19 particles with the Coulomb repulsion 1/r in a periodic 2D cell

19 identical classical particles lie in a periodic cell of area 19, which is a rhombus with cos γ = 1/4. They and their images interact by v(r) = 1/r, in a uniform neutralizing background. Enclose e₀, the least value of the energy per particle e.

Bounds, including those on the frustration, are rounded outwards (lower ones down, upper ones up) after allowing for numerical error, which can move even a round value. Gaps come from the printed bounds.

The edges are 4.43, 4.43, and the wave exp(2πik·x) with indices (n₁ n₂) has k² = q/36.793, where q = 2n₁² + 2n₂² − n₁n₂. Take Ewald's split v = s + w with s = erfc(√π r)/r, and let a hat denote the Fourier transform. Then e = b + ½ Σ s(r) + ½ Σ m ŵ(k). The first sum is over a particle's partners and images, averaged over particles, and the second over k ≠ 0, with m = |Σ exp(2πik·x)|²/361. The constant is b = [−ŝ(0) − w(0)]/2 = −2. Both sums are nonnegative, so e₀ ≥ −2.0001.

A Bravais lattice fits if its reciprocal basis has integer indices with determinant ±19. The best found are:
basis | q | first three r (partners) | ½ Σ s | ½ Σ m ŵ | e, at most
(4 −1) (3 4) | 38, 38 | 1.016 (4), 1.245 (2), 1.607 (2) | 0.02285 | 0.02285 | −1.9543
(2 −3) (5 2) | 32, 48 | 0.933 (2), 1.142 (2), 1.2 (2) | 0.0267 | 0.0267 | −1.9466
(1 4) (5 1) | 30, 47 | 0.903 (2), 1.13 (2), 1.298 (2) | 0.0312 | 0.0312 | −1.9376
(3 −1) (4 5) | 23, 62 | 0.791 (2), 1.298 (2), 1.359 (2) | 0.061501 | 0.061501 | −1.8769
None of 304 numerical descents beats the first.

Following Delsarte and Yudin, move a function g(x) = Σ g_k cos(2πk·x)/19 from the first sum to the second. Both stay nonnegative if g lies below s summed over images and g_k ≥ −ŵ(k), and the bound rises by [g₀ − g(0)]/2. Linear programs find g, and Taylor bounds on boxes prove the inequality. Gaps are relative to the 0.0457 between b and the upper bound. Unused waves have g_k = 0, so their ½ Σ m ŵ is dropped, which is listed for the best trial on the same scale. The relaxed (dual) optimum can give an unused wave an impossible m ≤ −0.002, and the first with k² < 5.5 is named.
q up to | waves | lower bound | gap | dropped | violated | seconds
12 | 22 | −1.9909 | 80% | 50% | m(3 1) = −0.17 | 0.2
23 | 40 | −1.9817 | 60% | 50% | m(3 3) = −0.42 | 0.2
38 | 66 | −1.9718 | 38% | 3.3% | m(5 3) = −0.041 | 0.3
80 | 134 | −1.9591 | 11% | under 0.1% | m(5 −3) = −0.076 | 0.2
122 | 200 | −1.9584 | 9.0% | under 0.1% | m(7 6) = −0.043 | 0.8
183 | 294 | −1.9584 | 9.0% | under 0.1% | m(10 3) = −0.0032 | 0.5
So −1.9584 ≤ e₀ ≤ −1.9543.

Some waves of the best certificate, with m averaged over those related by symmetry (uncertified; 0 means zero within the solvers' tolerance):
indices | number | q | k | ŵ | ŵ + g_k | m, relaxed | m, trial
(1 0) | 4 | 2 | 0.233 | 2.40 | 2.40 | 0 | 0
(1 1) | 2 | 3 | 0.286 | 1.66 | 1.66 | 0 | 0
(1 −1) | 2 | 5 | 0.369 | 0.964 | 0.948 | 0 | 0
(2 −2) | 2 | 20 | 0.737 | 0.0876 | 0.0560 | 0 | 0
(3 −1) | 4 | 23 | 0.791 | 0.0601 | 0.0303 | 0 | 0
(3 3) | 2 | 27 | 0.857 | 0.0371 | 0.0101 | 0 | 0
(4 1) | 4 | 30 | 0.903 | 0.0261 | 0.0034 | 0 | 0
(3 −2) | 4 | 32 | 0.933 | 0.0208 | 0.00024 | 0 | 0
(4 0) | 4 | 32 | 0.933 | 0.0208 | 0 | 0.012 | 0
(4 2) | 4 | 32 | 0.933 | 0.0208 | 0.00066 | 0 | 0
(4 −1) | 4 | 38 | 1.016 | 0.0107 | 0 | 0.40 | 0.50
(4 3) | 4 | 38 | 1.016 | 0.0107 | 0 | 0.27 | 0.50
(3 −3) | 2 | 45 | 1.106 | 0.00504 | 0 | 0.16 | 0
(5 1) | 4 | 47 | 1.130 | 0.00408 | 0 | 0.10 | 0
(4 −2) | 4 | 48 | 1.142 | 0.00367 | 0 | 0.096 | 0
(4 4) | 2 | 48 | 1.142 | 0.00367 | 0 | 0.37 | 0
(5 2) | 4 | 48 | 1.142 | 0.00367 | 0 | 0.080 | 0
(5 0) | 4 | 50 | 1.166 | 0.00298 | 0 | 0.32 | 0
(5 3) | 4 | 53 | 1.200 | 0.00219 | 0.0016 | 0 | 0
(5 −1) | 4 | 57 | 1.245 | 0.00145 | 0.0011 | 0 | 0.50
Over all waves, and from unrounded values, the trial's ½ Σ (ŵ + g_k) m is 49% of the gap, with 27% from (5 −1), and its pairs' s − g is the rest.

The infinite triangular crystal has e = −1.96052. This cell provably frustrates it, by between 0.0021 and 0.0063 per particle.